Bottom of the lowest band, from local energies, in a rhombohedral lattice with space group R3̄m

A particle in the infinite continuum has H = −∇² + V, where

V = C₁
C₁ = cos(x + z) + cos(y − z) + cos(x − y − z)

The coordinates are the phases bᵢ·r of the conventional cell's reciprocal basis, so ∇² = ∂x² + ∂x∂y + ∂y² + 0.75∂z², with energies in units of ħ²b₁²/2m. Reciprocal vectors G = (h, j, l) have integer entries with j + l − h divisible by 3, and |G|² = h² + hj + j² + 0.75l². Bound the least energy E₀, which is measured from V's mean.

Bounds are rounded outwards (lower ones down, upper ones up). Percentages come from the printed numbers.

Term by term, V ≥ v = −(1×3) = −3. To improve on E₀ ≥ −3, write H = (∇ + ∇S)†·(∇ + ∇S) + ε, with S real and periodic. Here ε = V + ∇²S − |∇S|² is the local energy of exp(−S). The first term is nonnegative and annihilates exp(−S), so min ε ≤ E₀ ≤ max ε (Barta).

Build S from C₁. Each symmetrized wave C below has −∇²C = tC, so its coefficient in ∇Cᵢ·∇Cⱼ is that in CᵢCⱼ times (tᵢ + tⱼ − t)/2.

wave | t | size at most
C₁ | 1.75 | 3
C₂ = cos(2x − y) + cos(x − 2y) + cos(x + y) | 3 | 3
C₃ = cos(x − 2z) + cos(y + 2z) + cos(x − y + 2z) | 4 | 3
C₄ = cos(2x + 2z) + cos(2y − 2z) + cos(2x − 2y − 2z) | 7 | 3

C₁² = 3/2 + C₂ + C₃ + (1/2) C₄, so |∇C₁|² = 21/8 + (1/4) C₂ − (1/4) C₃ − (7/8) C₄

For S = s₁C₁, ε has mean −2.625 s₁², and its terms include C₁ times 1 − 1.75 s₁.

The coefficient 4/7 would make ∇²S cancel V. Tuned for a term-by-term estimate, S = 0.39 C₁ gives
ε = −0.3992625 + 0.3175 C₁ − 0.038025 C₂ + 0.038025 C₃ + 0.1330875 C₄.
The waves add up to at most 1.5800 in size, so E₀ ≥ −1.980.

Tuned for the true minimum, S = 0.37 C₁ gives
ε = −0.3593625 + 0.3525 C₁ − 0.034225 C₂ + 0.034225 C₃ + 0.1197875 C₄.
Subdivision proves −1.227 ≤ ε ≤ 1.06 everywhere.

Since min ε is concave in S, it can be maximized numerically, and then proved by subdivision. The listed waves join S in order of their terms' sizes in the last ε above. The shortfall is measured from the upper end of −0.76426 ≤ E₀ ≤ −0.76425, which Ritz's method and a Schur complement give in 798 fully symmetric functions (the ground state is positive, so it has that symmetry).

waves in S | rounded coefficient of C₁ | E₀ ≥ | relative shortfall | time
C₁ | 0.37 | −1.227 | 61% | 63 ms
+ C₂, C₄ | 0.45 | −0.901 | 18% | 0.3 s
+ C₃ | 0.47 | −0.875 | 14% | 0.6 s
+ 4 more from the previous row's ε | 0.51 | −0.798 | 4.4% | 3.6 s
+ 8 more from the previous row's ε | 0.52 | −0.7727 | 1.1% | 0.9 s
+ 16 more from the previous row's ε | 0.53 | −0.7663 | 0.27% | 1.4 s

Second-order perturbation theory gives −1²×(3/2)/1.75 ≈ −0.8571, which is provably too low, by about 12% of |E₀|.

Scale V by λ, and compare the first row's bound and relative shortfall with those of the Schur complement on the 2 functions of least t, which lowers λV among the rest to a floor proved afresh for each λ. Barta's bounds use the unrounded coefficients.

λ | E₀ at most | floor of λV | rounded coefficient in S | Barta | Schur
0.25 | −0.05312 | −0.75 | 0.13 | −0.1242 (134%) | −0.05343 (0.58%)
1 | −0.76425 | −3 | 0.37 | −1.227 (61%) | −1.085 (42%)
4 | −6.77 | −12 | 0.84 | −7.79 (15%) | −11.59 (71%)
16 | −37.1 | −48 | 1.8 | −38.9 (4.9%) | −55.7 (50%)

Barta's bound is the higher only at λ = 4 and 16.